Gap of a valence-bond solid of spin 3

An infinite chain repeats the sites A, B, of spins 3, 3. H = Σhᵢ has 3P(4) + P(5) + P(6) on AB and 3P(4) + 3P(5) + 3P(6) on BA, where P(J) projects two neighbours on total spin J. Bound the bulk gap Δ.

All bounds are rounded outwards (lower ones down, upper ones up). The percentage width comes from the printed bounds, as does the percentage after “at least”, which is rounded down.

The ground state Ω has n = 3, 3 spin-½ singlets on AB, BA, which caps J at 3, 3, and is unique by the AKLT argument. With x = Sᵢ·Sᵢ₊₁:
AB: J = 0, 1, 2, 3, 4, 5, 6 has x = −12, −11, −9, −6, −2, 3, 9, so h = (x + 12)(x + 11)(x + 9)(x + 6)(76x² − 934x + 2283)/3742200
BA: J = 0, 1, 2, 3, 4, 5, 6 has x = −12, −11, −9, −6, −2, 3, 9, so h = (x + 12)(x + 11)(x + 9)(x + 6)(2x² − 26x + 75)/113400

Upper bounds. The single mode ΣuᵢSᵢᶻΩ is orthogonal to Ω. Sᵢᶻ raises a bond's total spin J by at most 1, so the bond costs K|uᵢ − uᵢ₊₁|², with K the product of the top J's probability, the mean squared matrix element and the first penalty. Correlations are ⟨SᵢᶻSⱼᶻ⟩ = (Sᵢ+1)(Sⱼ+1)/3 times −n/(n+2) for each bond between.
bond | J: probability | squared element | K | −n/(n+2)
AB | 0: 1/7, 1: 12/35, 2: 12/35, 3: 6/35 | 3 → 4: 11/7 | 198/245 | −3/5
BA | 0: 1/7, 1: 12/35, 2: 12/35, 3: 6/35 | 3 → 4: 11/7 | 198/245 | −3/5
For uᵢ = (−1)ⁱ a cell has energy 1584/245 and squared norm 40, so Δ ≤ 198/1225. Optimizing a plane wave that alters Ω's matrix-product tensors on 1, 2 sites (24, 152 parameters, 0.06 s) gives Δ ≤ 198/1225, 0.0948 at a phase per cell of 0. On 1 site, waves with Sᶻ = 0, 1, 2 give 198/1225, 198/1225, 0.394.

On three sites the penalized spins of the two bonds overlap by 6j symbols. The lowest sectors of h₁ + h₂ with several states in which both bonds can be penalized:
sites | total spin | bond spins | overlaps | least nonzero level
ABA | 1 | 4 × 4 | [[3/14]] | 33/14
ABA | 2 | 4,5 × 4,5 | [[1/2,1/7], [1/7,1/42]] | 0.9301
ABA | 3 | 4,5,6 × 4,5,6 | [[97/154,17√11/154,3√13/154], [17√11/154,3/28,√143/924], [3√13/154,√143/924,1/924]] | 0.4088
ABA | 4 | 4,5,6 × 4,5,6 | [[9/22,13√429/462,√195/66], [13√429/462,23/84,√55/132], [√195/66,√55/132,1/132]] | 0.06509
ABA | 5 | 4,5,6 × 4,5,6 | [[−23/154,2√11/11,3√10/22], [2√11/11,1/2,√110/66], [3√10/22,√110/66,1/33]] | 0.7949
ABA | 6 | 4,5,6 × 4,5,6 | [[−13/22,1/√22,3√6/11], [1/√22,2/3,2√33/33], [3√6/11,2√33/33,1/11]] | (E − 4)(132E³ − 1320E² + 3679E − 2688) = 0, E = 1.152
BAB has the same least levels as ABA.
Over all sectors, listed or not, the nonzero levels are at least 0.065 on ABA and BAB. As H² ≥ Σ(hᵢ + hᵢ₊₁)² − Σhᵢ², and h² is at most its largest weight times h, H² ≥ γH holds with γ, set by AB, equal to 0.065 + 0.065 − 3, which is not positive.

Lower bounds. Let εₘ be the least nonzero level of m consecutive terms with open ends. Terms more than 1 apart commute, so their products are ≥ 0, and ‖h‖ ≤ 3. Squaring the block and adding its translates, as Knabe did, then gives Δ ≥ (mεₘ − 3)/(m − 1), which no length below makes positive. More flexibly, a semidefinite program makes Σᵢⱼhᵢhⱼ/(m − |i − j|) − γΣhᵢ/m + Y⊗1 − 1⊗Y ≥ 0 on the block, where Y acts on the excited states of m − 1 terms, within each total spin. Over all translates Y cancels and only distant products are missing, so H² ≥ γH and Δ ≥ γ.
m | largest matrix | εₘ ≥ | its total spin and sites | unknowns in Y | γ | seconds
2 | 7 | 0.0650 | 4, ABA | 6 | fails (≈ −2.2) | 0.04
3 | 33 | 0.0555 | 1, BABA | 180 | fails (≈ −0.36) | 0.2
4 | 189 | 0.0729 | 4, ABABA | 5786 | 0.00289 | 48

What mattered at m = 4. Each version of that inequality is limited by a worst block state (uncertified), whose products at distance 0, 1, … add up to about the best γ, in units of its energy. With Y = 0 it has 11, 39, 39, 11% of its energy on successive terms (averaged over degenerate states), whereas Y forces equal shares, on average over where the block starts.
version | % of its energy in the leading parts of h | products by distance | γ
Y = 0 | AB(4): 49, BA(4): 31, BA(5): 16, AB(5): 3, the rest: 1 | 2.925, −3.812, 0.280, 0.024 | none
no products beyond distance 1 | AB(4): 34, BA(4): 26, AB(5): 20, BA(5): 17, the rest: 3 | 2.563, −3.400 | none
full | AB(4): 34, BA(4): 32, AB(5): 21, BA(5): 11, the rest: 2 | 2.5545, −3.0274, 0.4526, 0.0233 | 0.00289

So 0.00289 ≤ Δ ≤ 0.0948, a width of 97% of the upper bound. The bound from the best explicit u above is too high by at least 70%.